Ising network of six spins with a mode that stretches one bond and shortens another

With Pauli matrices X, Y, Z, and no cut-off on the quanta, whose energy is the unit,
H = h + a†a + gV(a + a†), g = 1,
h = X₁ + X₂ + X₃ + X₄ + X₅ + X₆ + 0.5(Z₁Z₂ + Z₁Z₆ + Z₂Z₃ + Z₂Z₄ + Z₂Z₅ + Z₂Z₆ + Z₃Z₄ + Z₃Z₅ + Z₃Z₆ + Z₄Z₅ + Z₄Z₆ + Z₅Z₆),
V = −Z₄Z₅ + Z₄Z₆.
Enclose the lowest energy E.

Bounds are rounded outwards (lower ones down, upper ones up). Gaps come from the printed numbers.

h has the lowest level −6.472. With |A|² = A†A, dropping |a + gV|² leaves h − V² ≥ −9.523, where
V² = 2 − 2Z₅Z₆.
The bound ignores the commutators
C = [h, V] = 2i(Y₄Z₅ + Z₄Y₅ − Y₄Z₆ − Z₄Y₆),
D = [V, C] = −8X₄ − 4(X₅ + X₆) + 8X₄Z₅Z₆,
C†C = 16 + 8(X₄X₅ + X₄X₆ − Y₅Y₆ − Z₅Z₆).

Eigenstates have ⟨[H, Va]⟩ = ⟨(C − V)a − gV²⟩ = 0. Adding cg times this and its adjoint turns the square into |a + g(1 − c)V − gcC|², and leaves h − g²[(1 + c²)V² − c(1 − c)D + c²C†C]. Its lowest level, a lower bound on E for any c, is at least −9.013 at c = 0.03, −8.727 at 0.05, −8.706 at 0.1, −9.670 at 0.15 and −10.790 at 0.2 (near the best of eleven values tried, 30 ms in all). For c = 0.1 the operator is
h − 1.01V² + 0.09D − 0.01C†C = −2.18 + X₁ + X₂ + X₃ + 0.28X₄ + 0.64(X₅ + X₆) + 0.5(Z₁Z₂ + Z₁Z₆ + Z₂Z₃ + Z₂Z₄ + Z₂Z₅ + Z₂Z₆ + Z₃Z₄ + Z₃Z₅ + Z₃Z₆ + Z₄Z₅ + Z₄Z₆) − 0.08(X₄X₅ + X₄X₆ − Y₅Y₆) + 2.6Z₅Z₆ + 0.72X₄Z₅Z₆.

The adiabatic bound works with the coordinate q = (a + a†)/2 instead. The zero-point energy of an oscillator of frequency κ gives a†a ≥ (1 − κ²)q² − (1 − κ)/2, and what is left can be minimized at each q. The lowest level of h + 2qV is concave in q, so it lies above its chords, and its slope is at most 4 in size. At q = −2.4, −2, …, 2.4 it is at least −13.707, −12.164, −10.649, −9.192, −7.862, −6.848, −6.472, −6.899, −7.949, −9.297, −10.763, −12.282, −13.828. With κ = 0.05 the worst piece is −4.687 − 3.7975q + 0.9975q² − 0.475, at q ≈ 1.904, so E ≥ −8.777. A finer and wider grid gives −8.774 at κ = 0.05, and a coherent state at q = 1.9 gives E ≤ −8.288.

Ritz gives −6.967 with 1 quantum, −7.295 with 2, −7.858 with 4, −8.274 with 8 and −8.3157456 with 16. From below, E ≥ x if every 64×64 pivot Fₙ = h + n − x − (n + 1)g²VFₙ₊₁⁻¹V is positive, where a completed square shows Fₙ ≥ n/2 for large n. With that and Ritz at 34 quanta, E is in [−8.3157508, −8.3157507] (0.1 s). Relative to the shift from h's level (≈ 1.84) the gaps are 66% (square), 21% (commutator) and 25% (adiabatic).

uncertified means | h | V² | D | C†C
lowest level at c = 0 | −5.98 | 3.54 | 18.58 | 25.98
at c = 0.1 | −3.60 | 3.88 | −11.71 | 12.51
Ritz state, with ⟨a†a⟩ ≈ 3.6 | −4.70 | 3.83 | 4.86 | 26.49

As g varies, with the lower bounds on the left:
g | square | commutator (c) | adiabatic (κ) | E | coherent state
0.25 | −6.618 | −6.531 (0.15) | −6.524 (0.9) | [−6.505, −6.504] | −6.471
0.5 | −7.103 | −6.729 (0.15) | −6.691 (0.6) | [−6.625, −6.624] | −6.472
0.75 | −8.039 | −7.145 (0.15) | −7.290 (0.15) | [−6.995, −6.994] | −6.828
1 | −9.523 | −8.706 (0.1) | −8.774 (0.05) | [−8.316, −8.315] | −8.288
1.5 | −14.204 | −13.181 (0.03) | −13.602 (0.05) | [−13.109, −13.108] | −13.103
2 | −21.057 | −20.266 (0.02) | −20.543 (0) | [−20.044, −20.043] | −20.042